Bosons with density-assisted hopping on the square lattice at filling 1

Each site of the infinite square lattice holds any number of bosons, n = b†b. A site has 4 neighbours.
H = −Σ_⟨ij⟩ K_ij + Σ u_i, with K_ij = b_i†b_j + (2/3)b_i†(n_i + n_j)b_j + h.c. and u = 15n(n − 1).
Bound e, the lowest energy per site at mean density ⟨n⟩ = 1.

Bounds and percentage ranges are rounded outwards (lower ends down, upper ends up), and the tail's coefficients down. Gaps and other percentages come from the printed numbers.

Anderson's bound writes H as a sum of overlapping cluster Hamiltonians h, each at least its lowest level. Single bonds need no chemical potential here. Each h conserves N = Σ n, so small N can be diagonalized (levels at or near the minimum are rounded down, to certified floors). For the tail of large N, h is bounded by a sum of one-site floors, since K_ij ≤ κ_i + κ_j with κ = (1/3)n + (4/3)n².
A bond has h = −K₁₂ + ¼(u₁ + u₂). On |1, 1⟩, |2, 0⟩ (symmetrized) it is [0, −10/3; −10/3, 15/2]. For N = 0…2 the lowest levels are 0, −1, −1.2674. For whole n the floor is (29/12)n² − (49/12)n ≥ 3n − 14/3 on each end, so h ≥ 3N − 28/3, which is at least −0.3334 from N = 3 on. So e ≥ 2 × (−1.2674) ≥ −2.535.

For the star of bonds around a site, let h be 0.65u − 5.37n at the centre, plus the mean of 0.35u − 0.23n − 2K over its 4 neighbours. For N = 0…8 the lowest levels are 0, −5.552, −6.204, −6.69, −6.986, −7.0193, −6.246, −5.025, −3.41, and none is below −1.395 from there to N = 11. For whole n the floor is (85/12)n² − (1184/75)n ≥ 2n − 10.704 on the centre and (31/48)n² − (461/300)n ≥ 2n − 4.7975 on each of 4 tips, so h ≥ 2N − 29.894, which is at least −5.894 from N = 12 on. The stars add up to H with u replaced by u − 5.6n, so e ≥ 5.6 − 7.0193 ≥ −1.420.

Trial states bound e from above. The best Gutzwiller product of one-site states that was found has probabilities P(0), P(1), … ≈ 0.095, 0.812, 0.090, 0.003, <0.001, … with |⟨b⟩| = 0.69. From its unrounded amplitudes, on-site energy 2.943 and hopping −3.497 give e ≤ −0.554. Products of clusters of 2 sites, holding 1/4 of the bonds, give −0.620. Those of 4 sites, holding 1/2 of the bonds, give −0.698.

In the table, a cluster's bonds first have equal weights within a class, each with its share of its ends. Then each u, n and bond gets its own weight. The chemical potential is optimized for every entry. Sectors up to the listed N are certified one by one, on symmetric states, which hold the lowest level by Perron–Frobenius. A double star is a bond and every bond that touches it. 'With all neighbours' adds every adjacent site, and all bonds among them. An asterisk means that the tail's floor is reached, so a higher N could do better. Gaps from the reweighted bounds to −0.698 are relative to T = 3.32, the size of the hopping energy in the cluster product.
clusters | sites | N ≤ | states in the largest sector | e ≥ (equal) | e ≥ (reweighted) | gap | seconds
bonds | 2 | 24 | 13 | −2.535 | −2.535 | 55% | 0.08
4-rings | 4 | 8 | 29 | −1.716 | −1.716 | 31% | 0.05
stars | 5 | 11 | 121 | −1.492 | −1.420 | 22% | 0.3
two 4-rings on one bond | 6 | 13 | 2184 | −1.483 | −1.406 | 21% | 0.9
double stars | 8 | 22 | 44658 | −1.365 | −1.241 | 16% | 25
bonds with all neighbours | 8 | 17 | 88605 | −1.344 | −1.232* | 16% | 41

For the bonds with all neighbours, leaving the weights of n, of u or of the bonds unoptimized gives −1.287, −1.332 or −1.315. With all weights free, also making equivalent sites agree on every P(n) up to n = 4 gives −1.231. Thus −1.231 ≤ e ≤ −0.698, and the Gutzwiller bound is too high by 4.3% to 21% of T.

With the hopping scaled by s, using reweighted two 4-rings on one bond:
s | e ≥ | Gutzwiller e ≤ | its largest |⟨b⟩|
1/4 | −0.066 | 0.000 | 0
1/2 | −0.282 | 0.000 | 0
3/4 | −0.704 | −0.007 | 0.27
5/4 | −2.426 | −1.640 | 0.82
As e is concave in s, the true hopping energy at s = 1 is at least (−2.426 + 0.698)/0.25 = −6.912 and at most (−0.698 + 0.066)/0.75 < −0.842.